A two-dimensional electron and a repulsive charge in a magnetic field: moment bounds

In effective atomic units H = ½(p + A)² + 1/r in the continuum plane, with A_φ = 2r and no spin. Enclose E, the lowest level that goes as e^(imφ) with m = −3.

Bounds are rounded outwards (lower ones down, upper ones up). Gaps and percentages come from the printed numbers.

The radial potential is 4.5/r² + 1/r − 6 + 2r². Without the charge, the lowest radial function is g = r³ exp(−r²), at 2. Write E = 2 − b. Then b < 0, and g as a trial gives b ≥ −0.784 > −2.

The true radial function ψ is positive, so μⱼ = ∫rʲgψ dr are moments of a positive measure. Testing the equation against rʲg gives (b + 2j)μⱼ₊₁ = −μⱼ + ½j(j + 6)μⱼ₋₁. From μ₀ = 1,
  μ₁ = −1/b
  μ₂ = (−μ₁ + (7/2)μ₀)/(b + 2) = (2 + 7b)/[2b(2 + b)]
  μ₃ = (−μ₂ + 8μ₁)/(b + 4) = (−34 − 23b)/[2b(2 + b)(4 + b)]
  μ₄ = (−μ₃ + (27/2)μ₂)/(b + 6) = (284 + 856b + 189b²)/[4b(2 + b)(4 + b)(6 + b)]
  μ₅ = (−μ₄ + 20μ₃)/(b + 8) = (−8444 − 7736b − 1109b²)/[4b(2 + b)(4 + b)(6 + b)(8 + b)]
  μ₆ = (−μ₅ + (55/2)μ₄)/(b + 10) = (141848 + 407732b + 132458b² + 10395b³)/[8b(2 + b)(4 + b)(6 + b)(8 + b)(10 + b)]

So every Hankel determinant of the moments is positive. Each is cleared of positive factors here, and solved within the interval left so far.
  μ₀μ₂ − μ₁²: −4 + 7b² > 0, so b ≤ −0.75592.
  μ₁μ₃ − μ₂²: 120 + 44b − 178b² − 49b³ > 0, so b ≥ −0.78275.
  3×3, from μ₀ to μ₄: −800 + 1008b + 4352b² − 296b³ − 4722b⁴ − 2105b⁵ − 245b⁶ > 0, so b ≤ −0.77217.
  3×3, from μ₁ to μ₅: 983360 + 1678912b − 276464b² − 2161520b³ − 1953620b⁴ − 737380b⁵ − 122361b⁶ − 7301b⁷ > 0, so b ≥ −0.77278.
  4×4, from μ₀ to μ₆: 683156480 + 2511524864b + 839274240b² − 6424562688b³ − 7850029440b⁴ + 558985600b⁵ + 6383103136b⁶ + 4983404800b⁷ + 1915299620b⁸ + 422545620b⁹ + 54207015b¹⁰ + 3751692b¹¹ + 108045b¹² > 0, so b ≤ −0.77252.

To illustrate, take b a little off the final result. At b = −0.78, μ₁ to μ₅ are 1.28205, 1.81799, 2.62063, 4.19966 and 6.67768, and the matrix from μ₁ has pivots 1.28, 0.0427 and −4.2. At b = −0.76, μ₁ to μ₄ are 1.31579, 1.76146, 2.70520 and 4.02185, and the matrix from μ₀ has pivots 1.00, 0.0302 and −4.1. So both are excluded.

Exact root isolation continues this, with abs(b) taken at the last upper bound:
last moment | degree in b | b ≥ | b ≤ | gap/abs(b) | seconds
μ₂ | 2 | −0.784 | −0.755 | 0.038 | <0.001
μ₃ | 3 | −0.783 | −0.755 | 0.036 | 0.001
μ₄ | 6 | −0.783 | −0.772 | 0.014 | 0.002
μ₅ | 7 | −0.77278 | −0.77217 | 7.9e-4 | 0.003
μ₆ | 12 | −0.77278 | −0.77252 | 3.4e-4 | 0.006
μ₇ | 14 | −0.772543 | −0.772522 | 2.7e-5 | 0.007
μ₈ | 20 | −0.7725424 | −0.7725339 | 1.1e-5 | 0.01
μ₉ | 22 | −0.77253480 | −0.77253397 | 1.1e-6 | 0.02
μ₁₀ | 30 | −0.77253480 | −0.77253446 | 4.4e-7 | 0.03
So 2.77253446 ≤ E ≤ 2.77253480. First-order theory gives b ≈ −√2·Γ(7/2)/Γ(4) ≈ −0.7833, which overstates the repulsion by 1.4%.